The spectral gap from a supersymmetric partner

(a) On the line let W = −(1/4)e^(−x) + 1/2 + (1/4)e^x and H₋ = −d²/dx² + W² − W′. Bound the gap Δ above its ground state.
(b) As in (a), with W = −(1/4)e^(−x) + 1/2 + 2e^x.
(c) As in (a), with W = −(1/4)e^(−x) + 1/2 + 3e^x.

Bounds are rounded outwards (lower ones down, upper ones up). Percentages come from the rounded numbers as printed.

(a) With Q = d/dx + W, H₋ = Q†Q annihilates the normalizable exp(−∫W). QQ† has the same spectrum without that zero, so Δ is the lowest level of H = QQ† = −d²/dx² + V, with V = W² + W′. Put y = e^(−x) > 0, so that y′ = −y and V = y²/16 + 1/8 + 1/(2y) + 1/(16y²).

As H = H₋ + 2W′ and
  y(2W′ − 1) = y²/2 − y + 1/2 = (1/2)(y − 1)² ≥ 0
the Bakry–Émery bound is Δ ≥ 1.

For real w(x), integrating ‖ψ′ + wψ‖² by parts gives H = A†A + U, with A = d/dx + w and U = V + w′ − w². As A†A ≥ 0, Δ ≥ inf U, and a number lies under U if the difference can be written with no negative term.

With w = by + a/y, U = (1/16 − b²)y² − by + 1/8 − 2ab + (a + 1/2)/y + (1/16 − a²)/y², and inf U is largest near a = 0.250 and b = −0.250. For w = 1/(4y) − y/4,
  w′ = y/4 + 1/(4y) and w² = y²/16 − 1/8 + 1/(16y²)
  U = y/4 + 1/4 + 3/(4y)
  y(U − 31/28) = y²/4 − 6y/7 + 3/4 = (1/4)(y − 12/7)² + 3/196 ≥ 0
so Δ ≥ 31/28 > 1.10.

No orthogonality is needed for an upper bound on the partner. Take ψ = φ = y^(3/2) e^(−y), so that ψ′/φ = y − 3/2. Averaging over the normalized φ², ⟨yⁿ⁺¹⟩/⟨yⁿ⟩ = (n + 3)/2, so ⟨1/y²⟩ = 2, ⟨1/y⟩ = 1, ⟨y⟩ = 3/2 and ⟨y²⟩ = 3. Then
  kinetic = ⟨y² − 3y + 9/4⟩ = 3 − 9/2 + 9/4 = 3/4
  potential = ⟨y²/16 + 1/8 + 1/(2y) + 1/(16y²)⟩ = 3/16 + 1/8 + 1/2 + 1/8 = 15/16
and Δ ≤ 3/4 + 15/16 = 27/16 < 1.69.

So 1.10 ≤ Δ ≤ 1.69, a gap of 40% of Δ itself. Numerically (uncertified) Δ ≈ 1.491. On the same scale the lower bounds 1.00 and 1.10 miss it by 33% and 26%, and the upper by 13%.

(b) Put y = e^(−x) > 0, so that y′ = −y and V = y²/16 − 3/4 + 4/y + 4/y².

As H = H₋ + 2W′ and
  y(2W′ − 14/5) = y²/2 − 14y/5 + 4 = (1/2)(y − 14/5)² + 2/25 ≥ 0
the Bakry–Émery bound is Δ ≥ 14/5 = 2.8.

With w = ky + b + a/y, U = (1/16 − k²)y² − (2bk + k)y − 2ak − b² − 3/4 + (−2ab + a + 4)/y + (4 − a²)/y², and inf U is largest near a = 2.00, b = 0.296 and k = −0.250. For w = −y/4 + 1/4 + 2/y,
  w′ = y/4 + 2/y and w² = y²/16 − y/8 − 15/16 + 1/y + 4/y²
  U = 3y/8 + 3/16 + 5/y
  y(U − 117/40) = 3y²/8 − 219y/80 + 5 = (3/8)(y − 73/20)² + 13/3200 ≥ 0
so Δ ≥ 117/40 > 2.92.

Take ψ = φ = y² e^(−y/2), so that ψ′/φ = y/2 − 2. Averaging over the normalized φ², ⟨yⁿ⁺¹⟩/⟨yⁿ⟩ = n + 4, so ⟨1/y²⟩ = 1/6, ⟨1/y⟩ = 1/3, ⟨y⟩ = 4 and ⟨y²⟩ = 20. Then
  kinetic = ⟨y²/4 − 2y + 4⟩ = 5 − 8 + 4 = 1
  potential = ⟨y²/16 − 3/4 + 4/y + 4/y²⟩ = 5/4 − 3/4 + 4/3 + 2/3 = 5/2
and Δ ≤ 1 + 5/2 = 7/2 = 3.5.

So 2.92 ≤ Δ ≤ 3.50, a gap of 17% of Δ itself. Numerically (uncertified) Δ ≈ 3.336. On the same scale the lower bounds 2.80 and 2.92 miss it by 16% and 12%, and the upper by 4.9%.

(c) Put y = e^(−x) > 0, so that y′ = −y and V = y²/16 − 5/4 + 6/y + 9/y².

As H = H₋ + 2W′ and
  y(2W′ − 24/7) = y²/2 − 24y/7 + 6 = (1/2)(y − 24/7)² + 6/49 ≥ 0
the Bakry–Émery bound is Δ ≥ 24/7 > 3.42.

With w = ky + b + a/y, U = (1/16 − k²)y² − (2bk + k)y − 2ak − b² − 5/4 + (−2ab + a + 6)/y + (9 − a²)/y², and inf U is largest near a = 3.00, b = 0.319 and k = −0.250. For w = −y/4 + 1/4 + 3/y,
  w′ = y/4 + 3/y and w² = y²/16 − y/8 − 23/16 + 3/(2y) + 9/y²
  U = 3y/8 + 3/16 + 15/(2y)
  y(U − 169/48) = 3y²/8 − 10y/3 + 15/2 = (3/8)(y − 40/9)² + 5/54 ≥ 0
so Δ ≥ 169/48 > 3.52.

Take ψ = φ = y^(5/2) e^(−y/2), so that ψ′/φ = y/2 − 5/2. Averaging over the normalized φ², ⟨yⁿ⁺¹⟩/⟨yⁿ⟩ = n + 5, so ⟨1/y²⟩ = 1/12, ⟨1/y⟩ = 1/4, ⟨y⟩ = 5 and ⟨y²⟩ = 30. Then
  kinetic = ⟨y²/4 − 5y/2 + 25/4⟩ = 15/2 − 25/2 + 25/4 = 5/4
  potential = ⟨y²/16 − 5/4 + 6/y + 9/y²⟩ = 15/8 − 5/4 + 3/2 + 3/4 = 23/8
and Δ ≤ 5/4 + 23/8 = 33/8 < 4.13.

So 3.52 ≤ Δ ≤ 4.13, a gap of 15% of Δ itself. Numerically (uncertified) Δ ≈ 3.972. On the same scale the lower bounds 3.42 and 3.52 miss it by 14% and 11%, and the upper by 4.0%.